The occupation of 3π in triplet BP from energy bounds alone

BP has a bond of 1.74 Å, with z pointing from B to P. Ĥ is the Coulomb Hamiltonian of 8 electrons (12 more are frozen) in 8 orbitals: 5σ² 6σ² 2π³ 7σ¹ of Hartree–Fock (ROHF) in cc-pVTZ, and the 3 virtual combinations closest to the STO-3G space. Its rounded integrals define a finite-basis problem, not the continuum one. Energies are in mEh, with totals counted from E(ROHF) = −365.308 Eh. The spin-averaged Fock levels are 5σ −816 (65% on P), 6σ −479 (75% on P), 2π −337/−194, 7σ −193 (92% on B), 3π 202/217 and 8σ 594 (53% on P). Percentages are uncertified weights of orbitals on atoms and, below, of vectors in excitations i → a of the ROHF determinant (only the largest are listed).

ψ is the lowest of 592 ³B₂ states (in C₂v), and A is the occupation of 3π, the number of electrons in that shell. Operators are projected on these states. Enclose ⟨A⟩ in ψ from the concavity of the lowest energy of Ĥ + λA, using a sharp floor under the second level and these trial states, found anew at each λ in fixed orbitals: configuration interaction truncated by excitation rank. Bounds are rounded outwards. Widths are taken from the printed bounds; other table entries, intermediate steps and diagnostics use unrounded values.

As exceptions, the worked example's bounds on ⟨A⟩, its δ, each λ* and ratios quoted in the text come from the printed numbers. The Ritz bound U is rounded up, and Temple's L down.

The ROHF value is 0. A's spectrum lies between A₋ = 0 and A₊ = 4. With ψ as a trial state, the lowest ³B₂ level of Ĥ + λA obeys E₀(λ) ≤ E₀(0) + λ⟨A⟩. So ⟨A⟩ is enclosed by a Ritz bound U ≥ E₀(0) and Temple's L = E − σ²/(β − E) ≤ E₀(±λ), where E and σ are a trial state's mean energy and spread. β is the second level (at λ = 0, 67% 6σ → 7σ) rounded down, and is proved by an untimed Cholesky factorization after lifting the lowest state. λ is in mEh.

CISDT (288 functions) has U = −64.0. At λ = 500, L = −40.49 − 40.124²/(168 + 40.49) ≈ −48.3, so ⟨A⟩ ≥ (−48.3 + 64.0)/500 ≈ 0.03. At λ = −100, L = −76.94 − 69.179²/(26 + 76.94) ≈ −123.5, so ⟨A⟩ ≤ (−64.0 + 123.5)/100 ≈ 0.60.
λ | E | σ | β | L | ⟨A⟩
−500 | −665.1 | 147 | −708 | none | –
−200 | −108.0 | 81.8 | −77 | −324.2 | ≤ 1.31
−100 | −76.9 | 69.2 | 26 | −123.5 | ≤ 0.60
−50 | −69.6 | 64.0 | 79 | −97.2 | ≤ 0.67
−20 | −66.1 | 61.4 | 109 | −87.7 | ≤ 1.19
0 | −64.1 | 59.9 | 116 | −84.0 | –
100 | −56.2 | 53.6 | 137 | −71.1 | ≥ −0.08
200 | −50.7 | 49.0 | 149 | −62.8 | ≥ 0.00
500 | −40.5 | 40.1 | 168 | −48.3 | ≥ 0.03
1000 | −31.9 | 32.1 | 182 | −36.8 | ≥ 0.02

Summed over excited states, the uncertified curvature −E₀″(0) is χ = 2×0.0581²/198 (93% 2π → 3π) + 2×0.0742²/255 (82% 2π → 3π) + 2×0.0976²/349 (39% 6σ 7σ → 2π 3π) + 2×0.194²/653 (34% 2π² → 3π²) + … ≈ 0.000502. If the uncertainty δ = U − L(0) = 20.0 and χ stayed constant, ±λ would give a width of 2δ/λ + χλ, which is least, 0.28, at λ* = √(40.0/0.000502) ≈ 280. At the two best λ, though, E − L is 7.7 and 46. Of the actual 0.57, rounding aside, about 80% comes from the errors of L, 16% from curvature and the rest from the error of U. Upper bounds E cannot replace L: doing so at λ = ±20 would claim [0.0923, 0.1014], and miss the true 0.1039.

For each trial space, trying round λ in a range set by λ*, the excitation gap and A's spread, and with the width in units of 0.104, the distance from ROHF's 0 to the uncertified true 0.104:
trial | dimension | ms each | δ | λ* | best λ tried | lower | upper | width
ROHF | 1 | <0.1 | 620 | 1600 | 1000, −50 | A₋ | A₊ | 38
CIS | 14 | 0.2 | 580 | 1500 | 1000, −50 | A₋ | A₊ | 38
CISD | 91 | 0.4 | 42 | 410 | 1000, −100 | 0.0 | 1.2 | 12
CISDT | 288 | 3 | 20 | 280 | 500, −100 | 0.03 | 0.60 | 5.5
CISDTQ | 502 | 11 | 1.4 | 75 | 100, −50 | 0.075 | 0.161 | 0.83
CISDTQ5 | 582 | 16 | 0.0093 | 6.1 | ±5 | 0.1008 | 0.1071 | 0.061

From CISDT to CISDTQ5, δ shrinks 2200-fold and the width 90-fold. The largest changes of occupation from ROHF are 5σ −0.015, 6σ −0.036, 2π −0.078, 3π +0.104 and 8σ +0.023 (uncertified).

Varying B–P, with new orbitals but λ kept near its best value above, CISDTQ5 gives:
B–P | ROHF value | β − U | δ | λ | lower | upper
1.50 Å | 0 | 210 | 0.0099 | ±10 | 0.0743 | 0.0795
1.74 Å | 0 | 182 | 0.0093 | ±5 | 0.1008 | 0.1071
2.00 Å | 0 | 144 | 0.015 | ±5 | 0.137 | 0.148
2.30 Å | 0 | 106 | 0.022 | ±5 | 0.190 | 0.208
2.80 Å | 0 | 57 | 0.018 | ±5 | 0.309 | 0.344

So ⟨A⟩ rises at each step from 1.50 Å to 2.80 Å.